Raising a lower bound a few operators at a time: 5 electrons in 5 orbitals of the radical [C]#CC

The radical C₃H₃ (SMILES [C]#CC, with its heavy atoms numbered from the left). Its heavy atoms lie along y. Bond lengths in Å: C1–C2 1.19. We keep 5 electrons in 5 localized ROHF/6-31G orbitals of the doublet, and freeze the other 16. Filled in the mean field: 1 = sp(C1), 2 = πx(C1–C2). Half filled: 3 = πz(C1–C2). Empty: 4 = πx*(C1–C2), 5 = πz*(C1–C2).

Let a_p and b_p remove an up and a down electron from orbital p, and E_pq = a_p†a_q + b_p†b_q. Then H = Σ h_pq E_pq + ½ Σ (pq|rs) (E_pq E_rs − δ_qr E_ps) is defined by these rounded integrals, with h_pq = h_qp and (pq|rs) = (qp|rs) = (rs|pq). Any others are set to zero. That can drop small repulsion integrals, apart from their mean field, which we add to h. With that and the rounding, this H is only a model of the active space. Energies are in millihartree.
h11 = −2209, h22 = −2107, h33 = −2071, h44 = −1822, h55 = −1830, h24 = −166, h35 = −186
(11|11) = 644, (11|22) = 389, (11|33) = 383, (11|44) = 468, (11|55) = 473, (22|22) = 488, (22|33) = 442, (22|44) = 485, (22|55) = 449, (33|33) = 477, (33|44) = 444, (33|55) = 478, (44|44) = 522, (44|55) = 481, (55|55) = 524
(12|12) = 27, (13|13) = 26, (14|14) = 60, (15|15) = 62, (23|23) = 20, (24|24) = 137, (25|25) = 14, (34|34) = 14, (35|35) = 134, (45|45) = 21
(11|24) = 127, (11|35) = 129, (22|24) = −28, (22|35) = −18, (33|24) = −23, (33|35) = −24, (44|24) = 19, (44|35) = 19, (55|24) = 20, (55|35) = 29
(12|14) = 38, (13|15) = 37, (23|25) = −2, (23|34) = −3, (23|45) = 17, (24|35) = 108, (25|34) = 14, (25|45) = 3, (34|45) = 2

E₀ is the lowest energy of this finite-basis H for 5 electrons with total spin 1/2. ⟨H⟩ is linear in the moments γ_pq = ⟨E_pq⟩ and Γ(pq|rs) = ⟨E_pq E_rs⟩ − δ_qr γ_ps, the spin-free one- and two-electron reduced density matrices (RDMs). As H is real, we can take the state to be real, with γ_pq = γ_qp and Γ(pq|rs) = Γ(rs|pq) = Γ(qp|sr). Minimizing ⟨H⟩ over all values of the moments that meet a chosen set of necessary conditions is a semidefinite program, and gives a lower bound (the variational 2-RDM method, or bootstrap).

Our operators are the excitations E_pq, the triplet excitations M_pq = √6 b_p†a_q, the singlet pairs S_pq = b_q a_p + b_p a_q, the triplet pairs T_pq = √6 a_q a_p, the hole pairs S† and T†, and c_p = √2 a_p and c†. The square roots only clear fractions. Averaging a state over all directions of its spin leaves γ and Γ unchanged, so we always do so, for trial states too. Then γ and Γ determine the averages of our operators' products. Normal ordering gives
⟨E_pq†E_rs⟩ = δ_pr γ_qs + Γ(qp|rs)
⟨M_pq†M_rs⟩ = 3δ_pr γ_qs − Γ(qp|rs) − 2Γ(qs|rp)
⟨S_pq†S_rs⟩ = Γ(pr|qs) + Γ(ps|qr)
For holes, add 2δ_pq w_rs + 2δ_rs w_pq − δ_ps w_rq − δ_rq w_ps to each Γ(pq|rs), where w = δ − γ.

The N-representability conditions that we impose are:
- Sum rules, two for the number of electrons and one for the total spin: Σ γ_pp = 5, Σ_r Γ(pq|rr) = 4γ_pq and Σ Γ(pq|qp) = −4.
- Box bounds: 0 ≤ γ_pp ≤ 2, 0 ≤ Γ(pp|qq) ≤ 4, and any other γ is within ±1 and Γ within ±2.
- ⟨A†A⟩ ≥ 0 for each single operator A above.
- The square O†O has ⟨O†O⟩ ≥ 0 for every real combination O of the operators in a chosen basis, so that their moment matrix ⟨A†B⟩ is positive semidefinite. It has a block for each type of operator, and the constant 1 counts as type E. Complete blocks give the P (S, T), Q (S†, T†) and G (E, M) conditions.

This H is small enough to diagonalize, so we do that first. To make a trial state, we take the main kets of the exact lowest state, and optimize and round their amplitudes. This trial state, which we don't normalize, gives an upper bound. In its kets, pq creates the singlet pair a_p†b_q† + a_q†b_p†, pp creates a_p†b_p†, and a lone p creates a_p†.
ψ = 50|22 33 1⟩ + 11|22 35 1⟩ − 6|12 33 4⟩ + 6|15 22 3⟩ − 6|22 55 1⟩ − 6|33 44 1⟩ + 4|24 33 1⟩ + 2|23 45 1⟩ − 2|24 55 1⟩ − 2|35 44 1⟩ + 2|44 55 1⟩ + |14 35 2⟩ − |24 35 1⟩
Its energy is U ≈ −6530.563. The orbitals hold 1.00, 1.90, 1.89, 0.10 and 0.11 electrons. By the gap we mean U minus the lower bound, and by a gain or loss a rise or fall of the lower bound. We also solve with complete blocks beforehand, and use that bound and E₀ to judge our progress and decide when to stop.

We start with the operators that act only within orbitals {1}, {2, 4} or {3, 5}:
Complete blocks: c, c†
Block E: 1, E11, E22, E24, E33, E35, E42, E44, E53, E55
Block M: M11, M22, M24, M33, M35, M42, M44, M53, M55
Block S: S11, S22, S24, S33, S35, S44, S55
Block S†: S11†, S22†, S24†, S33†, S35†, S44†, S55†
Block T: T24, T35
Block T†: T24†, T35†
The bound is then −6590.3.

At each step we look for single operators or small groups that would rule out the current minimizer, and shortlist them, mainly by cheap estimates that use ψ. We try each candidate by solving again, and keep the one that raises the bound most per operator. Those that we show or work through are picked afterwards: the winner, and a sample that favours large gains and violations. Choices are made before rounding, and ties or very near ties are broken arbitrarily. Gains, losses and computed bounds follow from the rounded gaps, so a very small gain or loss shows as zero. Moments, matrix entries, weights and other diagnostics are each rounded from unrounded values, so they can disagree in the last digits, or show as zero when small. Numbers are computed in floating point unless they are called proved. Proved bounds are rounded outwards, and the windows between them come from the printed numbers. By the minimizer we mean the optimal moments, taken near their analytic centre if they aren't unique.

The dual solution is a certificate: it writes ⟨H⟩ as the bound plus nonnegative terms, such as weighted squares. A term's slack is its value in ψ, so the slacks add up to the gap and show where the bound, or ψ, falls short. In a tight certificate, an operator's square can therefore have a large weight only if the operator nearly annihilates ψ. A certificate's split into squares isn't unique, so squares that we quote in different places can come from different splits. If a square averages to −v at the minimizer, forcing it up to zero should raise the bound by about kv²/2, where k is its stiffness. A new operator often gains more than that, since it allows other squares too. One extra solve gives the stiffness of every square: 1/k = gᵀ(∇²Φ)⁻¹g, where g is the gradient of that average with respect to the independent moments, and Φ = −μ Σ log det is the interior-point solver's barrier, summed over the blocks and scalar inequalities, at the central path's point with μ = gap/200.

Step 1. The gap is 59.7. We try 22 candidates, and show 9.
Terms with most slack, taking at most one from each block: the square of M24 + 0.98 M35 − 0.69 M11 + 0.17 M44 + … with weight 32 has 24; the square of E24 + 0.84 E35 − 0.65 E22 + 1.99 + … with weight 143 has 9.
(a) The minimizer has Γ(13|51) = −0.62 (−0.29 in ψ; coefficient 74 in ⟨H⟩, counting every term with this moment) and γ11 = 1.09 (1.00 in ψ). For A = S13† and B = S15†,
⟨A†A⟩ = 2 − γ11 − γ33 + Γ(11|33) + Γ(13|31) = 0.12
⟨A†B⟩ = −γ35 + Γ(11|35) + Γ(13|51) = −0.61, ⟨B†B⟩ = 2 − γ11 − γ55 + Γ(11|55) + Γ(15|51) = 0.73
So O = A + 0.6B has ⟨O†O⟩ = −0.35, against 0.10 in ψ.
Adding S13† and S15† would give the enlarged matrix the lowest eigenvalue −0.26, whose eigenvector's square has stiffness 300, which suggests a gain of 10. They gain 8.9, though neither helps alone.
(b) The minimizer has Γ(12|41) = −0.61 (−0.28 in ψ; coefficient 76 in ⟨H⟩), Γ(14|41) = −0.18 (−0.07 in ψ; coefficient 60 in ⟨H⟩), γ22 = 1.80, γ24 = 0.16, γ44 = 0.18 and Γ(12|21) = −0.92. For O = E14 + 0.4 E12,
⟨O†O⟩ = [γ44 + Γ(14|41)] + 0.16[γ22 + Γ(12|21)] + 0.8[γ24 + Γ(12|41)] = 0.00 + 0.14 − 0.36 = −0.22, against 0.12 in ψ.
Adding E12 and E14 would give eigenvalue −0.19 and stiffness 490, so we expect 8.8. They gain 6.8, though neither helps alone.
(c) The minimizer has Γ(12|41) = −0.61 (−0.28 in ψ; coefficient 76 in ⟨H⟩) and γ11 = 1.09 (1.00 in ψ). For A = S12† and B = S14†,
⟨A†A⟩ = 2 − γ11 − γ22 + Γ(11|22) + Γ(12|21) = 0.16
⟨A†B⟩ = −γ24 + Γ(11|24) + Γ(12|41) = −0.63, ⟨B†B⟩ = 2 − γ11 − γ44 + Γ(11|44) + Γ(14|41) = 0.72
So O = A + 0.6B has ⟨O†O⟩ = −0.34, against 0.10 in ψ.
Adding S12† and S14† would give eigenvalue −0.25 and stiffness 330, so we expect 10. They gain 8.4, though neither helps alone.
Gains from other candidates: E32, E45 and E54 → 6.9; E32 and E54 → 4.6; E34 and E43 → 0.1; M25 and M43 → 1.0; S12 and S14 → 6.8; S25 and S45 → 0.3.
We keep S13† and S15†. To see why S13† and S15† go together, note that S13†|22 35 1⟩ = −S15†|22 33 1⟩ and S13†|15 22 3⟩ = −S15†|22 33 1⟩. In ψ, |22 35 1⟩, |15 22 3⟩ and |22 33 1⟩ have amplitudes 11, 6 and 50, so they cancel in S13† + 0.34 S15†. Its square averages to 0.031 in ψ, against 0.12 for S13† alone. The new certificate has S15† in the square of S13† + 0.66 S15†, with weight 41, and its cross terms with S15† supply 54 of the coefficient 74 of Γ(13|51) in ⟨H⟩.

Step 2. The gap is 50.8. We try 19 candidates, and show 11.
(a) The minimizer has Γ(12|41) = −0.49 (−0.28 in ψ; coefficient 76 in ⟨H⟩) and γ11 = 1.18 (1.00 in ψ). For A = S12† and B = S14†,
⟨A†A⟩ = 2 − γ11 − γ22 + Γ(11|22) + Γ(12|21) = 0.05
⟨A†B⟩ = −γ24 + Γ(11|24) + Γ(12|41) = −0.50, ⟨B†B⟩ = 2 − γ11 − γ44 + Γ(11|44) + Γ(14|41) = 0.67
So O = A + 0.6B has ⟨O†O⟩ = −0.31, against 0.10 in ψ.
Adding S12† and S14† would give eigenvalue −0.22 and stiffness 390, so we expect 9.4. They gain 7.8, though neither helps alone.
(b) The minimizer has Γ(23|34) = −0.053 (−0.17 in ψ; coefficient −6 in ⟨H⟩), Γ(34|43) = −0.152 (−0.09 in ψ; coefficient 14 in ⟨H⟩), γ22 = 1.78, γ24 = 0.169, γ44 = 0.152 and Γ(23|32) = −1.58. For O = E34 − 0.5 E32,
⟨O†O⟩ = [γ44 + Γ(34|43)] + 0.25[γ22 + Γ(23|32)] − [γ24 + Γ(23|34)] = 0.000 + 0.050 − 0.116 = −0.066, against 0.018 in ψ.
Adding E32 and E34 would give eigenvalue −0.053 and stiffness 200, so we expect 0.3. They gain 0.2, though neither helps alone.
Gains from other candidates: E23 and E45 → 4.6; E23, E45 and E54 → 6.5; M25 and M43 → 0.3; M25 and M52 → 0.0; M34 and M52 → 0.2; S13 and S15 → 3.2; S23 and S45 → 2.1; S23† and S34† → 0.6; T13† and T15† → 0.0.
We keep S12† and S14†. Note that S12†|12 33 4⟩ = 2 S14†|22 33 1⟩ and S12†|24 33 1⟩ = −S14†|22 33 1⟩. In ψ, |12 33 4⟩, |24 33 1⟩ and |22 33 1⟩ have amplitudes −6, 4 and 50, so they cancel in S12† + 0.32 S14†. Its square averages to 0.021 in ψ, against 0.11 for S12† alone. The new certificate has S14† in the square of S12† + 0.6 S14†, with weight 45, and its cross terms with S14† supply 55 of the coefficient 76 of Γ(12|41) in ⟨H⟩.

Step 3. The gap is 43.0. We try 21 candidates, and show 7.
Slack in each block or other part of the certificate, leaving out any that rounds to zero: single operators 5.8, E 6.0, M 12.7, S 2.8, S† 13.8, T 1.9.
Terms with most slack: the square of M24 + 0.91 M35 − 0.47 M11 + 0.39 M44 + … with weight 16 has 6; the square of E24 + 0.86 E35 − 0.61 E22 + 1.85 + … with weight 163 has 5.
(a) The minimizer has Γ(22|33) = 3.17 (3.61 in ψ) and Γ(25|34) = −0.22 (0.00 in ψ; coefficient 28 in ⟨H⟩). For A = S23† and B = S45†,
⟨A†A⟩ = 2 − γ22 − γ33 + Γ(22|33) + Γ(23|32) = 0
⟨A†B⟩ = Γ(24|35) + Γ(25|34) = −0.54, ⟨B†B⟩ = 2 − γ44 − γ55 + Γ(44|55) + Γ(45|54) = 1.80
So O = A + 0.3B has ⟨O†O⟩ = −0.16, against 0.065 in ψ.
Adding S23† and S45† would give eigenvalue −0.15 and stiffness 570, so we expect 6.4. They gain 4.0, though neither helps alone.
(b) The minimizer has Γ(23|54) = −0.23 (−0.10 in ψ; coefficient 34 in ⟨H⟩) and Γ(23|34) = −0.04 (−0.17 in ψ; coefficient −6 in ⟨H⟩). For A = S34, B = S25 and C = S23,
⟨A†A⟩ = Γ(33|44) + Γ(34|43) = 0.02
⟨A†B⟩ = Γ(23|54) + Γ(24|53) = −0.08, ⟨B†B⟩ = Γ(22|55) + Γ(25|52) = 0.04
⟨A†C⟩ = Γ(23|34) + Γ(24|33) = 0.23, ⟨B†C⟩ = Γ(22|35) + Γ(23|52) = 0.25, ⟨C†C⟩ = Γ(22|33) + Γ(23|32) = 1.50
So O = A + 0.9B − 0.3C has ⟨O†O⟩ = −0.23, against 0.080 in ψ.
Adding S23, S25 and S34 would give eigenvalue −0.13 and stiffness 570, so we expect 4.8. They gain 4.1, though none of them helps alone.
Gains from other candidates: E23 and E45 → 8.1; E23, E45 and E54 → 9.4; E32 and E34 → 0.2; S25 and S34 → 1.0; S23† and S25† → 0.9.
We keep E23 and E45.

Step 4. The gap is 34.9. We try 19 candidates, and show 10.
(a) The minimizer has γ22 = 1.63 (1.90 in ψ), Γ(23|54) = −0.18 (−0.10 in ψ; coefficient 34 in ⟨H⟩), γ44 = 0.10, Γ(23|32) = −1.54 and Γ(45|54) = −0.01. For O = E32 + E54,
⟨O†O⟩ = [γ22 + Γ(23|32)] + [γ44 + Γ(45|54)] + 2Γ(23|54) = 0.090 + 0.090 − 0.360 = −0.180, against 0.002 in ψ.
Adding E32 and E54 would give eigenvalue −0.11 and stiffness 500, so we expect 3.0. They gain 3.0, and separately they gain 0.0 and 1.3.
(b) The minimizer has Γ(25|34) = −0.18 (0.00 in ψ; coefficient 28 in ⟨H⟩), Γ(24|35) = −0.32 (−0.22 in ψ; coefficient 216 in ⟨H⟩), Γ(22|33) = 2.99 (3.61 in ψ) and Γ(44|55) = 0.02. For O = S45 + 0.3 S23,
⟨O†O⟩ = [Γ(44|55) + Γ(45|54)] + 0.09[Γ(22|33) + Γ(23|32)] + 0.6[Γ(24|35) + Γ(25|34)] = 0.010 + 0.131 − 0.300 = −0.159, against 0.065 in ψ.
Adding S23 and S45 would give eigenvalue −0.14 and stiffness 250, so we expect 2.5. They gain 2.0, though neither helps alone.
(c) The minimizer has γ44 = 0.101, Γ(22|55) = 0.23, Γ(25|52) = −0.13, Γ(33|44) = 0.178 and Γ(34|43) = −0.101. For O = M34 − 0.2 M52,
⟨O†O⟩ = [3γ44 − 2Γ(33|44) − Γ(34|43)] + 0.04[3γ22 − 2Γ(22|55) − Γ(25|52)] + 0.4[2Γ(24|35) + Γ(25|34)] = 0.048 + 0.182 − 0.328 = −0.098, against 0.10 in ψ.
Adding M34 and M52 would give eigenvalue −0.10 and stiffness 120, so we expect 0.6. They gain 0.4, though neither helps alone.
Gains from other candidates: E25 → 1.1; E25 and E43 → 1.6; E54 → 1.3; M34, M43 and M52 → 0.5; S25 and S45 → 0.1; S23† and S34† → 0.6; S23† and S45† → 2.6.
We keep E32 and E54.

Step 5. The gap is 31.9. We try 21 candidates, and show 6.
Terms with most slack: the square of E24 + 0.94 E35 − 0.59 E33 + 1.75 + … with weight 151 has 5; the square of S13† + 0.54 S15† with weight 52 has 3.9.
The off-diagonal moments that lower the minimizer's energy most, relative to ψ, are Γ(11|24) = 0.08 (0.19 in ψ; coefficient 254 in ⟨H⟩), Γ(24|35) = −0.34 (−0.22 in ψ; coefficient 216 in ⟨H⟩) and Γ(11|35) = 0.18 (0.23 in ψ; coefficient 258 in ⟨H⟩).
The minimizer has Γ(33|44) = 0.22 (0.17 in ψ) and Γ(24|35) = −0.34 (−0.22 in ψ; coefficient 216 in ⟨H⟩). For A = M34, B = M25 and C = M52,
⟨A†A⟩ = 3γ44 − 2Γ(33|44) − Γ(34|43) = 0.01
⟨A†B⟩ = −2Γ(23|45) − Γ(25|43) = 0.04, ⟨B†B⟩ = 3γ55 − 2Γ(22|55) − Γ(25|52) = 0.02
⟨A†C⟩ = −2Γ(24|35) − Γ(25|34) = 0.82, ⟨B†C⟩ = −3Γ(25|25) = −0.02, ⟨C†C⟩ = 3γ22 − 2Γ(22|55) − Γ(25|52) = 4.83
So O = A − 0.3B − 0.2C has ⟨O†O⟩ = −0.15, against 0.10 in ψ.
Adding M25, M34 and M52 would give eigenvalue −0.14 and stiffness 130, so we expect 1.3. They gain 1.5, though none of them helps alone.
Other candidates:
add | lowest eigenvector of the enlarged matrix | eigenvalue −v | eigenvector's square in ψ | k | kv²/2 | gain
E25 | 0.9 E25 − 0.4 E23 − 0.05 E54 − 0.05 E32 + … | −0.037 | 0.0088 | 260 | 0.2 | 1.1
M34, M52 | M34 − 0.2 M52 | −0.13 | 0.056 | 130 | 1.1 | 1.2
S23, S45 | S45 + 0.3 S23 | −0.11 | 0.068 | 250 | 1.5 | 1.7
S23†, S45† | S23† + 0.2 S45† | −0.12 | 0.034 | 360 | 2.6 | 2.3
T23, T34, T45 | T45 + 0.2 T34 + 0.05 T23 | −0.023 | 0.013 | 420 | 0.1 | 0.3
We keep E25, which moves an electron from πz*(C1–C2) to πx(C1–C2). Since E25 puts an electron into the nearly full πx(C1–C2), it nearly annihilates ψ, and its square averages to only 0.0088 there. The new certificate has E25 in the square of E25 + 0.29 E45 − 0.04 E23 − 0.03 E54 + …, with weight 48, and its cross terms with E25 supply −3.9 of the coefficient −4 of Γ(23|52) in ⟨H⟩.

Step 6. The gap is 30.8. We try 20 candidates, and show 9.
(a) The minimizer has Γ(23|34) = 0.001 (−0.17 in ψ; coefficient −6 in ⟨H⟩), γ22 = 1.73, γ24 = 0.108, γ44 = 0.112, Γ(23|32) = −1.52 and Γ(34|43) = −0.112. For O = E34 − 0.4 E32,
⟨O†O⟩ = [γ44 + Γ(34|43)] + 0.16[γ22 + Γ(23|32)] − 0.8[γ24 + Γ(23|34)] = 0.000 + 0.034 − 0.087 = −0.053, against 0.011 in ψ.
Adding E34 would give eigenvalue −0.050 and stiffness 250, so we expect 0.3. It gains 1.7.
(b) The minimizer has Γ(22|33) = 2.96 (3.61 in ψ). For A = S23† and B = S45†,
⟨A†A⟩ = 2 − γ22 − γ33 + Γ(22|33) + Γ(23|32) = 0
⟨A†B⟩ = Γ(24|35) + Γ(25|34) = −0.48, ⟨B†B⟩ = 2 − γ44 − γ55 + Γ(44|55) + Γ(45|54) = 1.81
So O = A + 0.2B has ⟨O†O⟩ = −0.12, against 0.017 in ψ.
Adding S23† and S45† would give eigenvalue −0.12 and stiffness 330, so we expect 2.4. They gain 1.9, though neither helps alone.
Gains from other candidates: M25, M34 and M52 → 1.0; M25 and M43 → 0.8; M34 and M52 → 0.7; S23 and S45 → 1.1; S23† and S25† → 0.1; S23†, S34† and S45† → 2.1; T34 and T45 → 0.1.
We keep E34, which moves an electron from πx*(C1–C2) to πz(C1–C2). Since E34 takes an electron from the nearly empty πx*(C1–C2), it nearly annihilates ψ, and its square averages to only 0.0088 there. The new certificate has E34 in the square of E34 + 0.73 E25 + 0.22 E54 − 0.06 E32 + …, with weight 47, and its cross terms with E34 supply −5.7 of the coefficient −6 of Γ(23|34) in ⟨H⟩.

Step 7. The gap is 29.05. We try 17 candidates, and show 8.
Slack by part: single operators 4.7, E 6.2, M 3.1, S 0.8, S† 11.2, T 3.1.
add | eigenvector | −v | in ψ | k | kv²/2 | gain
E12, E14, E41 | E14 + 0.2 E12 + 0.1 E41 | −0.055 | 0.052 | 740 | 1.1 | 1.08
E14, E41 | E14 + 0.1 E41 | −0.018 | 0.044 | 910 | 0.15 | 0.25
E43 | 0.9 E25 − 0.4 E23 − 0.2 E45 + 0.09 E43 + … | −0.013 | 0.025 | 1600 | 0.14 | 0.26
M34, M52 | M34 − 0.2 M52 | −0.11 | 0.047 | 110 | 0.67 | 0.51
S23, S45 | S45 + 0.3 S23 | −0.091 | 0.061 | 210 | 0.87 | 0.86
S23†, S25† | S23† − 0.2 S25† | −0.0086 | 0.024 | 1100 | 0.04 | 0.14
S23†, S34† | S23† − 0.2 S34† | −0.014 | 0.020 | 970 | 0.10 | 0.23
S23†, S45† | S23† + 0.2 S45† | −0.11 | 0.029 | 310 | 1.9 | 1.63
We keep S23† and S45†. Note that S23†|23 45 1⟩ = −2 S45†|22 33 1⟩ and S23†|24 35 1⟩ = S45†|22 33 1⟩. In ψ, |23 45 1⟩, |24 35 1⟩ and |22 33 1⟩ have amplitudes 2, −1 and 50, so they cancel in S23† + 0.1 S45†. Its square averages to 0.0046 in ψ, against 0.029 for S23† alone. The new certificate has S45† in the square of S23† + 0.17 S45†, with weight 22, and its cross terms with S45† supply 7.4 of the coefficient 28 of Γ(25|34) in ⟨H⟩.

Step 8. The gap is 27.42. We try 15 candidates, and show 8.
add | eigenvector | −v | in ψ | k | kv²/2 | gain
E12, E14 | E14 + 0.2 E12 | −0.044 | 0.042 | 940 | 0.91 | 0.75
E12, E14, E41 | E14 + 0.2 E12 + 0.1 E41 | −0.058 | 0.051 | 880 | 1.5 | 1.06
E13, E15 | E15 + 0.2 E13 | −0.025 | 0.032 | 1400 | 0.44 | 0.46
E43 | 0.8 E45 + 0.6 E23 + 0.3 E34 − 0.05 E43 + … | −0.0037 | 0.0056 | 10000 | 0.07 | 0.19
S12, S14 | S14 + 0.2 S12 | −0.033 | 0.029 | 1900 | 1.0 | 1.34
S13, S15 | S15 + 0.1 S13 | −0.016 | 0.022 | 3400 | 0.44 | 0.60
S25† | S23† + 0.2 S45† − 0.1 S25† | −0.0019 | 0.012 | 3200 | 0.01 | 0.04
S25†, S34† | S23† + 0.1 S45† − 0.1 S34† − 0.1 S25† | −0.0050 | 0.013 | 2500 | 0.03 | 0.10
We keep S12 and S14.

With 14 operators added, the bound is −6556.64 and the gap is 26.08. We stop here, because little is left to gain in this way.

To judge what completing one block would gain, we can add up kv²/2 over the negative eigenvectors that it would have at the last minimizer:
block | lowest eigenvalue | Σ kv²/2 | gain
E | −0.056 | 2.5 | 2.35
M | −0.0040 | <0.01 | 0.00
S | −0.025 | 0.81 | 1.13
S† | −0.0043 | 0.03 | 0.08
T | −0.011 | 0.02 | 0.02
T† | 0.023 | 0 | 0.00
Completing every block, which gives all of P, Q and G, would leave a gap of 23.13. Adding the T1 and T2 conditions as well, ⟨O†O + OO†⟩ ≥ 0 for every cubic O, would leave 6.94.

The sum-of-squares certificate for the conditions that we chose, rounded to rational numbers and verified in exact arithmetic, proves E₀ ≥ −6556.65. These are some of its main squares:
weight | operator | slack
206 | E24 + 0.51 E35 − 0.45 E22 + 1.29 + … | 3.2
137 | E35 − 0.33 E33 − 0.28 E22 + 0.9 + … | 1.2
56 | S13† + 0.55 S15† | 4.4
56 | S12† + 0.45 S14† | 2.2
41 | E45 + 0.72 E23 − 0.51 E54 − 0.23 E32 + … | 0.7
11 | M24 + 0.99 M35 − 0.37 M11 + 0.31 M55 + … | 1.8
Note that E35|22 35 1⟩ = E33|22 33 1⟩ and E35|15 22 3⟩ = −0.5 E33|22 33 1⟩. In ψ, |22 35 1⟩, |15 22 3⟩ and |22 33 1⟩ have amplitudes 11, 6 and 50, so they cancel in E35 − 0.16 E33. Its square averages to 0.080 in ψ, against 0.14 for E35 alone.

With the trial state, we have proved −6556.65 ≤ E₀ ≤ −6530.56, a window of 26.09. Our earlier diagonalization gave E₀ ≈ −6533.47, so the lower bound is off by 23.18 and the upper by 2.91.